Temple's bound by hand for the lowest Pᵉ level of (K⁻, π⁻, ⁹Be)

Particle 1 is a kaon of mass 3.537, 2 is a pion of mass 1, and 3 is a ⁹Be nucleus of mass 60.13, idealized as nonrelativistic point charges in continuous space. With ħ, e and the pion's mass set to 1,
H = p₁²/7.074 + p₂²/2 + p₃²/120.26 − 4/r₁ − 4/r₂ + 1/r₁₂,
where r₁ and r₂ are measured from particle 3 and p₃ = −p₁ − p₂.
The Pᵉ sector has L = 1 and even parity. It has no s orbitals, so its continuum starts at E∞ = −6.68100617…, the 2p energy of (K⁻, ⁹Be), whose reduced mass is about 3.341. Enclose its lowest level E₁ with a single exponential, relative to the binding energy B = E∞ − E₁.

Bounds are rounded outwards (lower ones down, upper ones up). Gaps and the final percentages come from the printed numbers.

Removing the recoil. Particle 3's kinetic energy and a share of particle 1's attraction form a hydrogenic problem, with no s wave in this sector, so p₃²/120.26 − 0.222/r₁ ≥ −60.13 × 0.222²/8. That leaves an atom with a fixed centre:
H ≥ H′ = p₁²/7.074 + p₂²/2 − 3.778/r₁ − 4/r₂ + 1/r₁₂ − 0.370430…

The next level. Removing the positive term 1/r₁₂ lowers the first levels to −8.68100… (2p2p), −7.56989… (2p3p) and −7.18100… (2p4p). On 2p2p and 2p3p, r₁₂ has the matrix D ≈ [1.314, −0.4275; −0.4275, 3.154], and by Cauchy–Schwarz 1/r₁₂ is at least the operator that is D⁻¹ on them and 0 elsewhere (Bazley's projection). Adding D⁻¹ to their energies gives [−7.88486, 0.10791; 0.10791, −7.23821], with eigenvalues −7.9024 and −7.2207. 2p4p and the higher states stay put, so, rounding down, E₂ ≥ −7.221. With no level in between, (H − E₁)(H + 7.221) ≥ 0, which is Temple's E₁ ≥ ⟨H⟩ − σ²/(−7.221 − ⟨H⟩) for a state with ⟨H⟩ < −7.221 and variance σ².

An uncorrelated function. Take φ = A exp(−6.68r₁ − 1.5r₂), with wⱼ = xⱼ + iyⱼ, A = w₁z₂ − z₁w₂ and θᵢ the angle at particle i:
Hφ/φ ≈ −7.822703 − 6.0241e-4/r₁ − 0.95011/r₂ + 1/r₁₂ − 0.16664 cos θ₃.
Here ⟨1/r₁⟩ = 3.34, ⟨1/r₂⟩ = 0.75, ⟨1/r₁₂⟩ ≈ 0.71792 and ⟨cos θ₃⟩ = 0, so ⟨H⟩ ≈ −7.822703 − 0.002012 − 0.712583 + 0.717920 = −7.819378, which rounds up to −7.8193. Also ⟨1/r₁₂²⟩ ≈ 0.66910, ⟨1/r₁²⟩ = 27889/1875, ⟨1/(r₁r₁₂)⟩ ≈ 2.4311, ⟨1/r₂²⟩ = 0.75, ⟨1/(r₂r₁₂)⟩ ≈ 0.68642, ⟨cos² θ₃⟩ = 0.2 and ⟨cos θ₃/r₁₂⟩ ≈ 0.044306. The covariances of 1/r₁, 1/r₂, 1/r₁₂ and cos θ₃ are
[3.719, 0, 0.03325, 0; 0, 0.1875, 0.1480, 0; 0.03325, 0.1480, 0.1537, 0.04431; 0, 0, 0.04431, 0.2000].
Weighted by the coefficients in Hφ/φ, the diagonal gives 0.000001 + 0.16926 + 0.15370 + 0.00555 and the cross terms −0.29604, so σ² ≈ 0.0325. Subtracting 0.0325/0.5983 gives −7.8737 ≤ E₁ ≤ −7.8193.

A correlated function. Take φ = A exp(−6.68r₁ − 1.7r₂ + 0.1r₁₂):
Hφ/φ ≈ −8.15444 − 6.024e-4/r₁ − 0.5435/r₂ + 0.7435/r₁₂ + 0.1889 cos θ₁ + 0.17 cos θ₂ − 0.1889 cos θ₃.
Here ⟨1/r₁⟩ ≈ 3.328, ⟨1/r₂⟩ ≈ 0.8024, ⟨1/r₁₂⟩ ≈ 0.7592, ⟨cos θ₁⟩ ≈ 0.2423, ⟨cos θ₂⟩ ≈ 0.9520 and ⟨cos θ₃⟩ ≈ −0.01425, so ⟨H⟩ ≈ −8.15444 − 0.00200 − 0.43610 + 0.56447 + 0.04577 + 0.16184 + 0.00269 = −7.81777, which rounds up to −7.8177. The covariances of 1/r₁, 1/r₂, 1/r₁₂, cos θ₁, cos θ₂ and cos θ₃ are
[3.70, −0.00246, 0.0418, −0.152, 0.0492, 0.00896; −0.00246, 0.216, 0.164, 0.0492, −0.0247, 3.69e-4; 0.0418, 0.164, 0.169, −0.00522, −0.0205, 0.0492; −0.152, 0.0492, −0.00522, 0.189, −0.00614, −0.179; 0.0492, −0.0247, −0.0205, −0.00614, 0.00732, −0.00739; 0.00896, 3.69e-4, 0.0492, −0.179, −0.00739, 0.199].
Weighted by the coefficients in Hφ/φ, the diagonal gives 0.000001 + 0.0638 + 0.0934 + 0.0067 + 0.0002 + 0.0071 and the cross terms −0.1456, so σ² ≈ 0.0256. Subtracting 0.0256/0.5967 gives −7.8607 ≤ E₁ ≤ −7.8177.

For scale, a separate calculation with 91 Hylleraas terms gives −7.822214 ≤ E₁ ≤ −7.822199, whose upper end gives B ≈ 1.14. These are several choices of exp(−αr₁ − βr₂ + γr₁₂), some tuned on a coarse grid:
choice | α, β, γ | E₁ ≤ | σ² | E₁ ≥ | gap/B
hydrogenic | 6.6810…, 1.9672…, 0 | −7.7314 | 0.2195 | −8.162 | 0.38
tuned for ⟨H⟩ at γ = 0 | 6.68, 1.5, 0 | −7.8193 | 0.0325 | −7.8737 | 0.048
tuned for Temple at γ = 0 | 6.68, 1.5, 0 | −7.8193 | 0.0325 | −7.8737 | 0.048
tuned for ⟨H⟩ | 6.68, 1.6, 0.05 | −7.8203 | 0.02426 | −7.8608 | 0.036
tuned for Temple | 6.68, 1.7, 0.1 | −7.8177 | 0.0256 | −7.8607 | 0.038
exact cusps | 6.6810…, 1.9672…, 0.3897… | −7.7964 | 0.1661 | −8.086 | 0.25

One more term, ψ = (1 + t f) A exp(−6.68r₁ − 1.7r₂ + 0.1r₁₂), with t chosen for the lower bound:
f | t | E₁ ≤ | σ² | E₁ ≥ | gap/B
r₁₂² | −0.016 | −7.8134 | 0.02394 | −7.8539 | 0.036
r₁r₂ cos θ₃ | 0.054 | −7.81906 | 0.0165 | −7.8467 | 0.024
r₂² | 0.047 | −7.8176 | 0.0229 | −7.8560 | 0.034
The table leaves out f = r₁₂, (r₁ − r₂)², r₁r₂, r₁, r₂ and (r₁₂ − r₂), each of which removes under 3% of the lower bound's error. For f = r₁r₂ cos θ₃, in Lehmann's form, E₁ ≥ −7.221 + ‖(H + 7.221)ψ‖²/⟨ψ|H + 7.221|ψ⟩ ≈ −7.221 − (0.38173 − 0.28468t + 2.5738t²)/(0.59679 + 0.039774t − 0.46209t²), which at t = 0.054 is at least −7.8467.

Measured from −7.822199, that function's upper bound is 0.28% of B higher and its lower bound 2.1% lower, against 75% without repulsion. Bazley's small matrix itself gives E₁ ≥ −7.903, which is 7.1% lower.